Bounds from closed walks for the mass-imbalanced Hubbard model on the square lattice at n = 1

Spin-½ electrons move on an infinite two-dimensional lattice. The bond vectors, in the lattice basis, are (1,0), (0,1). Each site has four bonds.

  H = Σ_bonds [−t↑ T↑_ij − t↓ T↓_ij] + Σ_sites U d_i,

with T↑_ij = c†_i↑ c_j↑ + h.c., T↓_ij = c†_i↓ c_j↓ + h.c., n_i = n_i↑ + n_i↓ and d_i = n_i↑ n_i↓. Here t↑ = 1, t↓ = 0.5 and U = 10. There is n = 1 electron per site, with any magnetization, and e is the ground-state energy per site. What do closed walks prove about e and ⟨d⟩?

Bounds are rounded outwards (lower ones down, upper ones up). Gaps come from the printed bounds, as does the percentage after “at least”, which is rounded down.

The Langer–Mattis bound. The lattice is bipartite, so averaging over particle–hole conjugation makes every ⟨n_iσ⟩ = ½. Then b_iσ = (2n_i,−σ − 1)c_iσ has {b, b†} = 1 and ⟨{c, b†}⟩ = 0, so c and b obey Pauli's principle as two orbitals would. Since d = (c†b + b†c)/4 + n_σ/2, H is quadratic in them apart from U/4 per site, and a level ε of the spin-up hopping matrix gives the block [[ε, 5/3], [5/3, 0]] for spin up and 0.5 times that for spin down, with U shared in the ratio of the hoppings. Filling the negative levels gives
  e ≥ 2.5 − avg √(0.5625ε² + 6.25),
where avg is the mean over that matrix's spectrum. The Fermi sea of the mean hopping in a staggered magnetic field ±Δ has ⟨d_i⟩ = ¼ − m_i², m_i being its staggered shift of ⟨n_i↑⟩. With |U|m² ≥ 2Δm − Δ²/|U|,
  e ≤ 2.5 + Δ²/10 − avg √(0.5625ε² + Δ²).

The band is ε = −2 cos k₁ − 2 cos k₂. Let w count the walks of j steps to each site. Then Σw², averaged over the start, is M_2j = avg ε^2j.
  From the origin, by j:
    1: 1 on (−1,0), (0,−1), (0,1), (1,0). Σw² = 4.
    2: 4 on (0,0); 2 on (−1,−1), (−1,1), (1,−1), (1,1); 1 on (−2,0), (0,−2), (0,2), (2,0). Σw² = 36.
    3: 9 on (−1,0), (0,−1), (0,1), (1,0); 3 on (−2,−1), (−2,1), (−1,−2), (−1,2), (1,−2), (1,2), (2,−1), (2,1); 1 on (−3,0), (0,−3), (0,3), (3,0). Σw² = 400.
    4: 36 on (0,0); 24 on 4 sites; 16 on 4 sites; 6 on 4 sites; 4 on 8 sites; 1 on 4 sites. Σw² = 4900.
    5: 100 on 4 sites; 50 on 8 sites; 25 on 4 sites; 10 on 8 sites; 5 on 8 sites; 1 on 4 sites. Σw² = 63504.
    6: 400 on (0,0); 300 on 4 sites; 225 on 4 sites; 120 on 4 sites; 90 on 8 sites; 36 on 4 sites; 20 on 4 sites; 15 on 8 sites; 6 on 8 sites; 1 on 4 sites. Σw² = 853776.
So M_2 = 4, M_4 = 36, M_6 = 400, M_8 = 4900, M_10 = 63504 and M_12 = 853776.

In x = ε², the square root has negative even derivatives and positive odd ones. So Gauss's quadrature overestimates its mean, and Radau's, with an extra node at x = 0, underestimates it.
  One Gauss node, at M_2: e ≥ 2.5 − √(0.5625 × 4 + 6.25) ≥ −0.4155.
  One Radau node, at M_4/M_2 = 9 with weight M_2²/M_4 = 4/9, and Δ = 4.8: 2.5 + 2.304 − (5/9) × 4.8 − (4/9)√(0.5625 × 9 + 23.04) gives e ≤ −0.2187.
More nodes are zeros of the orthogonal polynomials P_(j+1) = εP_j − a_j P_(j−1), with a_j = 4, 5, 3.8, 409/95, 30095/7771, ≈4.1692. Numbers marked ≈ are rounded from exact fractions, which the later steps use. An equation with ≈ has rounded coefficients, and the nodes solve the exact one. Each sum is of weight × square root, and its bound is certified from unrounded values.
  Gauss, to M_6: 5x² − 64x + 76 = 0 at 1.32457 and 11.47543; 0.73643 × 2.64482 + 0.26357 × 3.56440 ≈ 2.88719, so e ≥ −0.3872.
  Radau, to M_8, Δ = 4.8: 19x² − 325x + 1025 = 0 at 4.17084 and 12.93443; 0.39903 × 4.80000 + 0.43056 × 5.03846 + 0.17041 × 5.50596 ≈ 5.02297, so e ≤ −0.2189.
  Gauss, to M_10: 409x³ − 8580x² + 42339x − 24076 = 0 at 0.65216, 6.55429 and 13.77155; 0.58063 × 2.57232 + 0.29846 × 3.15227 + 0.12091 × 3.74119 ≈ 2.88674, so e ≥ −0.3868.
  Radau, to M_12, Δ = 4.8: x³ − 25.147x² + 174.83x − 283.78 ≈ 0 at 2.33397, 8.48728 and 14.32596; 0.31625 × 4.80000 + 0.37786 × 4.93486 + 0.21649 × 5.27391 + 0.08940 × 5.57659 ≈ 5.02298, so e ≤ −0.2189.
Walks of 16, 24 or 32 steps give −0.3868 ≤ e ≤ −0.2189, in <0.1 s. By Radau's rule the lower formula is at most −0.3867.

Anderson's bound instead spreads one cell of H − μN over equivalent terms of an operator h on the sites 01 02 10 11 12 21, numbered from 1, and takes its lowest level over all particle numbers. Sites are named by position, so 10 is the site at (1,0). The best weights, at μ = 5, round to
  h = −0.07(T↓_12 + T↓_25)/2 − 0.51(T↓_14 + T↓_45)/2 − 0.42(T↓_34 + T↓_46)/2 − 0.09(T↑_12 + T↑_25)/2 − 1.01(T↑_14 + T↑_45)/2 − 0.9(T↑_34 + T↑_46)/2 + 1.47(d_1 + d_5)/2 − 0.02 d_2 + 0.53(d_3 + d_6)/2 + 8.02 d_4 − 0.73(n_1 + n_5)/2 + 0.01 n_2 − 0.27(n_3 + n_6)/2 − 4.01 n_4.
With 0, 1, 2, … electrons the lowest levels are about 0.00, −4.24, −4.76, −5.08, −5.25, −5.366, −5.365, −5.366, −5.25, −5.09, −4.77, −4.24, 0.00. The proved minimum gives e ≥ −5.3657 + 5 = −0.3657. A separate certificate, not shown, has less rounded coefficients, and its own minimum over all particle numbers gives −0.3655.
Below, U varies, and the best bounds' gap is relative to |upper bound|.
U | Langer–Mattis | cluster | upper bound | gap
2.5 | −0.8211 | −0.9994 | −0.6692 | 23%
5 | −0.6086 | −0.6837 | −0.4078 | 49%
10 | −0.3868 | −0.3655 | −0.2189 | 67%
20 | −0.2149 | −0.1704 | −0.1117 | 53%
40 | −0.1112 | −0.0797 | −0.0561 | 42%
The cluster is better at U = 10, 20 and 40. At large U the two formulas tend to −4.5/|U| and −2.25/|U|.

At U = 10, a Hartree–Fock state in a doubled cell (local spins up to 0.48, hardly any net spin) improves the upper bound to −0.2372, so at least 10% of the gap between the two 32-step bounds lies on the upper side. Thus −0.3655 ≤ e ≤ −0.2372. The lower bound comes from the separate certificate for the cluster. Since e is concave in U with slope ⟨d⟩, the chord to U = 20 gives ⟨d⟩ ≥ (−0.1704 + 0.2372)/10 ≥ 0.006, and that to U = 5 gives ⟨d⟩ ≤ (−0.2372 + 0.6086)/5 ≤ 0.075. Uncertified, the lower formula's slope is 0.030, and the best trial state has 0.022.